The order of the low levels of BH₃⁶⁺ (line with spacings R, 2R and R, R = 1.25 bohr)

Two electrons move in the continuum around fixed nuclei: B, H(1), H(2) and H(3) lie on a line in that order, with spacings R, 2R and R, where R = 1.25. In atomic units Ĥ = h₁ + h₂ + 1/r₁₂, with h = −∇²/2 − 5/r_B − 1/r_H(1) − 1/r_H(2) − 1/r_H(3). Energies omit the nuclear repulsion, 1/1.25 + 5/1.25 + 1/2.5 + 1/3.75 + 5/3.75 + 5/5 = 7.8. The point group is C∞v, of whose rotations about the z axis only multiples of 45° are used to sort the states. Levels are numbered 1¹Σ⁺, 2¹Σ⁺, … in each sector. How much of their order can be proved?

Bounds are rounded outwards (lower ones down, upper ones up). Gaps come from the printed numbers.

The states of h below −1.84 are counted by the eigenvalues above 1 of its Birman–Schwinger kernel. Expanding that in 1540 Sturmians, with a bound on the rest, shows that eigenvalue number 19 is at most 0.975, so there are only 18: 8×σ + 4×π + δ. Gaussian orbitals |i⟩ approximate those, and 6×σ + 3×π + δ more allow for correlation. Bounds on their residuals prove h ≥ Σ eᵢ|i⟩⟨i| − 1.84(1 − P), where P projects on all 32. These are the main ones used below, with their radius about the centre of charge, their mean inverse distance from each kind of centre (which shows where they sit) and their e:

orbital | √⟨r²⟩ | ⟨1/r_B⟩ | ⟨1/r_H(1)⟩ | ⟨1/r_H(2)⟩ | ⟨1/r_H(3)⟩ | e
1σ | 1.29 | 5.00 | 0.80 | 0.27 | 0.20 | −13.773
2σ | 0.998 | 1.20 | 1.48 | 0.34 | 0.24 | −4.968
1π | 1.56 | 1.28 | 0.73 | 0.27 | 0.20 | −4.300
3σ | 2.05 | 1.29 | 0.54 | 0.23 | 0.18 | −4.066
4σ | 2.1 | 0.53 | 0.71 | 0.82 | 0.49 | −3.083
5σ | 2.6 | 0.53 | 0.72 | 0.83 | 0.69 | −2.736
2π | 1.9 | 0.63 | 0.69 | 0.35 | 0.25 | −2.583

Without repulsion a configuration has its bare energy, the sum of its e. A state with an electron outside P is only known to lie above −13.773 − 1.84 = −15.613, a ceiling on every bound from these orbitals. Bazley's projection restores part of the repulsion: by Cauchy–Schwarz, 1/r₁₂ is at least the operator that is (Q r₁₂ Q)⁻¹ on a set Q of configurations and 0 elsewhere, so that replacement lowers every level. Here Q holds all 1024 products, and the true Ĥ in the same space gives upper bounds (40 s). Each gap is relative to the level's distance below the one-electron ion at −13.769.

level | leading configuration (uncertified) | its bare energy | lower | upper | gap
1¹Σ⁺ | (1σ)² 98% | −13.773 − 13.773 = −27.546 | −24.775 | −24.561 | 2.0%
1³Σ⁺ | 1σ 2σ 97% | −13.773 − 4.968 = −18.741 | −17.777 | −17.765 | 0.30%
2¹Σ⁺ | 1σ 2σ 95% | −13.773 − 4.968 = −18.741 | −17.676 | −17.644 | 0.83%
1³Π | 1σ 1π 96% | −13.773 − 4.300 = −18.073 | −17.002 | −16.986 | 0.50%
1¹Π | 1σ 1π 94% | −13.773 − 4.300 = −18.073 | −16.912 | −16.879 | 1.1%
2³Σ⁺ | 1σ 3σ 96% | −13.773 − 4.066 = −17.839 | −16.860 | −16.847 | 0.42%
3¹Σ⁺ | 1σ 3σ 94% | −13.773 − 4.066 = −17.839 | −16.740 | −16.702 | 1.3%
3³Σ⁺ | 1σ 4σ 78% | −13.773 − 3.083 = −16.856 | −16.476 | −16.466 | 0.37%
4¹Σ⁺ | 1σ 4σ 74% | −13.773 − 3.083 = −16.856 | −16.468 | −16.457 | 0.41%
4³Σ⁺ | 1σ 5σ 66% | −13.773 − 2.736 = −16.509 | −15.984 | −15.966 | 0.82%
5¹Σ⁺ | 1σ 5σ 61% | −13.773 − 2.736 = −16.509 | −15.948 | −15.920 | 1.3%
2³Π | 1σ 2π 90% | −13.773 − 2.583 = −16.356 | −15.802 | −15.778 | 1.2%
2¹Π | 1σ 2π 87% | −13.773 − 2.583 = −16.356 | −15.788 | −15.759 | 1.5%

The same calculation puts every other level at −15.710 or above, so exactly 5·1 + 2·2 + 4·3 + 2·6 = 33 states lie lower, counting each level's spin and spatial degeneracy. The proved order is 1¹Σ⁺ < 1³Σ⁺ < 2¹Σ⁺ < 1³Π < 1¹Π < 2³Σ⁺ < 3¹Σ⁺ < {3³Σ⁺, 4¹Σ⁺} < 4³Σ⁺ < 5¹Σ⁺ < {2³Π, 2¹Π}, with overlapping enclosures in braces.

Separate Temple–Lehmann bounds with correlated Gaussians narrow 1¹Σ⁺ to [−24.5705981, −24.5705859], 1³Σ⁺ to [−17.766794, −17.766418] and 1³Π to [−16.98958, −16.98803].

Where one configuration makes up at least half of both a triplet and a singlet of the same symmetry, the best of these enclosures test Hund's rule. The means are those of the pure configuration in each spin:

configuration | levels | ⟨r₁₂⟩ | ⟨1/r₁₂⟩ | singlet − triplet | lower level
1σ 2σ | 1³Σ⁺, 2¹Σ⁺ | 1.16, 1.12 | 1.03, 1.20 | [0.090418, 0.122794] | triplet
1σ 1π | 1³Π, 1¹Π | 1.05, 0.993 | 1.15, 1.33 | [0.07603, 0.11058] | triplet
1σ 3σ | 2³Σ⁺, 3¹Σ⁺ | 1.15, 1.12 | 1.04, 1.25 | [0.107, 0.158] | triplet
1σ 4σ | 3³Σ⁺, 4¹Σ⁺ | 2.76, 2.75 | 0.492, 0.533 | [−0.002, 0.019] | undecided
1σ 5σ | 4³Σ⁺, 5¹Σ⁺ | 3.05, 3.04 | 0.500, 0.534 | [0.018, 0.064] | triplet
1σ 2π | 2³Π, 2¹Π | 2.01, 2.00 | 0.611, 0.635 | [−0.010, 0.043] | undecided